Closed-walk bounds for the Kitaev model on a three-coordinated hexagonal net, K = (1, 1)

Spins 1/2, with their three Pauli matrices Γ, sit on an infinite three-coordinated hexagonal net. Its 3D cell has six sites (A1 to A6), and A5(0,−1,1) is A5 shifted by (0,−1,1) cells. Each cell's nine bonds form two symmetry classes:
class 1, K₁ = 1: A1–A2, A3–A6, A4–A5 (making dimers)
class 2, K₂ = 1: A1–A3, A1–A5(0,−1,1), A2–A4(1,0,1), A2–A6(0,−1,0), A3–A4, A5–A6(−1,0,0) (making chains)
A site uses a different Γ for each of its bonds in H = Σ K ΓᵢΓⱼ. Bound the ground-state energy per site, e, without assuming a flux sector.

Bounds are rounded outwards (lower ones down, upper ones up). Gaps come from the printed bounds.

Kitaev's mapping turns H into free Majorana fermions with conserved bond signs uᵢⱼ = −uⱼᵢ = ±1. For the best signs, e = −⟨|ε|⟩/2, averaged over the eigenvalues ε of Mᵢⱼ = iKuᵢⱼ. Row sums show |ε| ≤ 3. The moments μₙ = ⟨εⁿ⟩ count closed walks, and odd loops cancel against their reverses. Let w₁, w₂, w₃, w₄, w₅, w₆, w₇ be the mean product of iu around these loops, from −1 (π flux) to 1:
w₁: A1–A2–A4(1,0,1)–A5(1,0,1)–A1(1,1,0)–A3(1,1,0)–A4(1,1,0)–A2(0,1,−1)–A1(0,1,−1)–A5–A4–A3, six dodecagons a cell
w₂: A1–A2–A4(1,0,1)–A5(1,0,1)–A6(0,0,1)–A3(0,0,1)–A4(0,0,1)–A5(0,0,1)–A1(0,1,0)–A2(0,1,0)–A6–A3, three dodecagons a cell
w₃: A1–A2–A4(1,0,1)–A5(1,0,1)–A6(0,0,1)–A2(0,1,1)–A1(0,1,1)–A3(0,1,1)–A4(0,1,1)–A2(−1,1,0)–A6(−1,0,0)–A5–A4–A3, six 14-site loops a cell
w₄: A1–A2–A6(0,−1,0)–A3(0,−1,0)–A4(0,−1,0)–A5(0,−1,0)–A6(−1,−1,0)–A2(−1,0,0)–A4(0,0,1)–A5(0,0,1)–A1(0,1,0)–A2(0,1,0)–A6–A3, six 14-site loops a cell
w₅: A1–A3–A6–A2(0,1,0)–A1(0,1,0)–A5(0,0,1)–A4(0,0,1)–A3(0,0,1)–A1(0,0,1)–A2(0,0,1)–A6(0,−1,1)–A3(0,−1,1)–A4(0,−1,1)–A5(0,−1,1), six 14-site loops a cell
w₆: A1–A2–A6(0,−1,0)–A5(1,−1,0)–A4(1,−1,0)–A3(1,−1,0)–A6(1,−1,0)–A2(1,0,0)–A1(1,0,0)–A3(1,0,0)–A4(1,0,0)–A5(1,0,0)–A6–A3, three 14-site loops a cell
w₇: A1–A3–A4–A5–A6(−1,0,0)–A2(−1,1,0)–A4(0,1,1)–A3(0,1,1)–A1(0,1,1)–A5(0,0,2)–A4(0,0,2)–A2(−1,0,1)–A6(−1,−1,1)–A5(0,−1,1), three 14-site loops a cell
With ΣK² = 3 at A1,
  μ₂ = 3
  μ₄ = 15
  μ₆ = 87
  μ₈ = 543
  μ₁₀ = 3543
  μ₁₂ = 23823 + 24w₁ + 12w₂
  μ₁₄ = 163719 + 672w₁ + 336w₂ + 28w₃ + 28w₄ + 28w₅ + 14w₆ + 14w₇
  μ₁₆ = 1143999 + 11520w₁ + 5760w₂ + 896w₃ + 896w₄ + 896w₅ + 448w₆ + 448w₇ + 64v
where −1 ≤ v ≤ 1 averages the twelve further loops a cell that 16 steps can trace.

Cauchy–Schwarz gives e ≥ −√μ₂/2 ≥ −0.8661. An even polynomial that touches t = |ε| from above at 1 and 5/2 uses more:
  1475 + 2211t² − 272t⁴ + 16t⁶ − 3430t = (t − 1)²(2t − 5)²(59 + 28t + 4t²) ≥ 0.
Averaging gives 3430⟨|ε|⟩ ≤ 5420 for any flux. So e ≥ −271/343 > −0.7901.

For a trial sector, take u = 1 along each bond as listed, but −1 on A2–A4(1,0,1) and A5(0,1,0)–A6(−1,1,0), repeated by (1,2,0), (1,0,0) and (0,0,1). Then w₁ = −1, w₂ = −1, w₃ = −1, w₄ = 1, w₅ = 1, w₆ = −1 and w₇ = 1, and this sector has μ₄ = 15 and μ₆ = 87. Hölder's inequality gives e ≤ −√(μ₂³/μ₄)/2 ≤ −0.6708, and polynomials under |ε| of degree 8, 12, 16, 20 and 32 give −0.7276, −0.7494, −0.7584, −0.7628 and −0.7675. An uncertified band sum is −0.7692.

Any even polynomial above |ε| on [0, 3] bounds e from below once every loop is given its worst flux. A linear program picks one of each degree, and Sturm's theorem checks it. The last two columns describe the uncertified optimum, and like the gap they use the loop relations.
degree | loop types | e ≥ | with loop relations | relative gap to −0.7675 | touches at t | w₁, w₂, w₃, w₄
2 | 0 | −0.8661 | −0.8661 | 13% | 1.7 | –
4 | 0 | −0.8204 | −0.8204 | 6.9% | 1.4, 3.0 | –
6 | 0 | −0.7899 | −0.7899 | 2.9% | 1.0, 2.4 | –
8 | 0 | −0.7829 | −0.7829 | 2.0% | 0.9, 2.3, 3.0 | –
10 | 0 | −0.7753 | −0.7753 | 1.0% | 0.7, 1.9, 2.6 | –
12 | 2 | −0.7740 | −0.7740 | 0.85% | 0.7, 1.8, 2.6, 3.0 | −1, −1
14 | 7 | −0.7729 | −0.7717 | 0.55% | 0.6, 1.5, 2.2, 2.7 | −0.96, −0.96, −0.96, 1
16 | 9 | −0.7725 | −0.7713 | 0.50% | 0.6, 1.4, 2.1, 2.7, 3.0 | −1, −1, −1, 1
18 | 20 | −0.7723 | −0.7706 | 0.40% | 0.5, 1.2, 1.9, 2.4, 2.7 | −0.97, −0.97, −0.97, 1
20 | 53 | −0.7723 | −0.7703 | 0.36% | 0.5, 1.2, 1.8, 2.3, 2.7, 3.0 | −1, −1, −1, 1
Loops of types 1 and 3 merge into one of type 5, whose sign is their product. That relation requires −w₁ + w₃ + w₅ ≤ 1. Without the relations, the optimum at degree 14 has w₁ = −1, w₃ = 1 and w₅ = 1, which makes the left side 3.

The best lower bound is the table's entry for degree 20 with loop relations, from a separate polynomial that isn't printed. So −0.7703 ≤ e ≤ −0.7675. The 0.0028 between the bounds is too wide for this energy argument to fix the sign of w₁, w₂ or w₃. Only w₁, w₂ and w₃ were tested in this way.